Is there a gap in a chain of 3 species with biased exchange?

Each site of an infinite chain has the states |0⟩, |1⟩, |2⟩, and H = Σhᵢ, where hᵢ acts on 2 consecutive sites as P₁ + P₂ + P₃, with orthogonal projectors on
P₁: |01⟩ − 2|10⟩
P₂: |02⟩ − 4|20⟩
P₃: the span of |11⟩, |22⟩
Bound Δ, the infimum of the positive spectrum over all finite defects and domain walls between zero-energy states.

All bounds are rounded outwards (lower ones down, upper ones up). The percentage after “at least” comes from the printed bounds, and is rounded down.

The moves conserve the counts N(1) and N(2). Up to period 3, the repeating patterns on which no term acts are 0 and 12.

Upper bounds. H maps a finite defect in such patterns only to other shapes and positions of it, and any positive level among these is at least Δ (z is the Bloch phase per step, tried at ±1). A search of hundreds of defects for low levels gave these examples:
- …000 2 000… only hops, in steps of 1. On it 17H = 17 − 4z − 4z⁻¹. At z = 1 this is 9/17.
- …1212 0 1212… and …2121 0 2121… form a closed class, which travels in steps of 2. On it 85H = [[97,−20−34z⁻¹], [−20−34z,73]]. At z = 1 the lowest level is (85 − 6√85)/85 ≤ 0.3493.
- …000 1 000… only hops, in steps of 1. On it 5H = 5 − 2z − 2z⁻¹. At z = 1 this is 1/5.

On 3 sites, h₁+h₂ splits the strings on which it acts into connected classes:
001 010 100: [[1,−2,0], [−2,5,−2], [0,−2,4]]/5, eigenvalues 0, 3/5, 7/5
002 020 200: [[1,−4,0], [−4,17,−4], [0,−4,16]]/17, eigenvalues 0, 13/17, 21/17
011 101 110: [[6,−2,0], [−2,5,−2], [0,−2,9]]/5, eigenvalues 3/5, 7/5, 2
012 102 120: [[17,−34,0], [−34,73,−20], [0,−20,80]]/85, characteristic polynomial x(85x² − 170x + 81), eigenvalues 0, (85 − 2√85)/85, (85 + 2√85)/85
021 201 210: [[5,−20,0], [−20,97,−34], [0,−34,68]]/85, characteristic polynomial x(85x² − 170x + 69), eigenvalues 0, (85 − 4√85)/85, (85 + 4√85)/85
022 202 220: [[18,−4,0], [−4,17,−4], [0,−4,33]]/17, eigenvalues 13/17, 21/17, 2
111 (and 1 more with this spectrum): 2
112 (and 3 more with this spectrum): 1

Lower bounds. Let εₘ be the least nonzero level of m consecutive terms with open ends. Terms more than 1 apart commute, so their products are ≥ 0, and ‖h‖ ≤ 1. Squaring the block and adding its translates, as Knabe did, then gives Δ ≥ (mεₘ − 1)/(m − 1). Gosset and Mozgunov's weights j(m + 1 − j) on the terms give (25/18)(ε₃ − 3/10) at m = 3. A semidefinite program also finds a γ for which H² − γH splits into positive m-term pieces and positive distant products, so Δ ≥ γ.
m | largest matrix | εₘ ≥ | in the class of | Knabe | Gosset–Mozgunov | unknowns in the program | γ | seconds
2 | 3 | 0.5661 | 021 | 0.1322 | 0.1322 | 4 | 0.199999 | 0.05
3 | 6 | 0.4343 | 0001 | 0.151 | 0.186 | – | not run | 0.02
4 | 10 | 0.3527 | 00001 | 0.136 | 0.181 | – | not run | 0.04
5 | 20 | 0.3071 | 000001 | 0.133 | 0.179 | – | not run | 0.1
6 | 35 | 0.2792 | 0000001 | 0.135 | 0.178 | – | not run | 0.2
7 | 70 | 0.2608 | 00000001 | 0.1376 | 0.177 | – | not run | 0.6

A short certificate, checked exactly, is M = {h₁,h₂} + ΣᵢΣ_P aᵢ(P) Pᵢ ≥ 0, where h = ΣP:
projector | a₁, a₂ | 1 − Σa
P₁ | 2/5, 2/5 | 1/5
P₂ | 1/2, 3/10 | 1/5
P₃ | 1/3, 7/15 | 1/5
The anticommutators have total weight 1 at distance 1, as in H², and farther terms commute and have products ≥ 0. So the translates of M add up to at most H² − (1/5)H, and Δ ≥ 1/5. On each class of connected states on which a term acts, M is
001 010 100: [[2,−6,4], [−6,18,−12], [4,−12,8]]/25, eigenvalues 0 (×2), 28/25
002 020 200: [[51,−244,160], [−244,1221,−980], [160,−980,1360]]/2890, eigenvalues 0, 0.112, 0.799
011 101 110: [[71,−48,12], [−48,54,−66], [12,−66,169]]/75, characteristic polynomial 5625x³ − 22050x² + 18155x − 234, eigenvalues 0.0131, 1.15, 2.75
012 102 120: [[68,−156,80], [−156,367,−220], [80,−220,240]]/850, characteristic polynomial x(72250x² − 57375x + 5022), eigenvalues 0, 0.100, 0.694
021 201 210: [[25,−140,80], [−140,788,−456], [80,−456,272]]/850, characteristic polynomial x(14450x² − 18445x + 138), eigenvalues 0, 0.00753, 1.27
022 202 220: [[5321,−3180,480], [−3180,5193,−4572], [480,−4572,21658]]/8670, eigenvalues 0.185, 0.880, 2.65
111 (and 1 more with this spectrum): 14/5
112 (and 1 more with this spectrum): 1/3
122 (and 1 more with this spectrum): 7/15

The certificate meets the last defect's level, so Δ = 1/5 exactly. The level ε₇ exceeds Δ by at least 30%.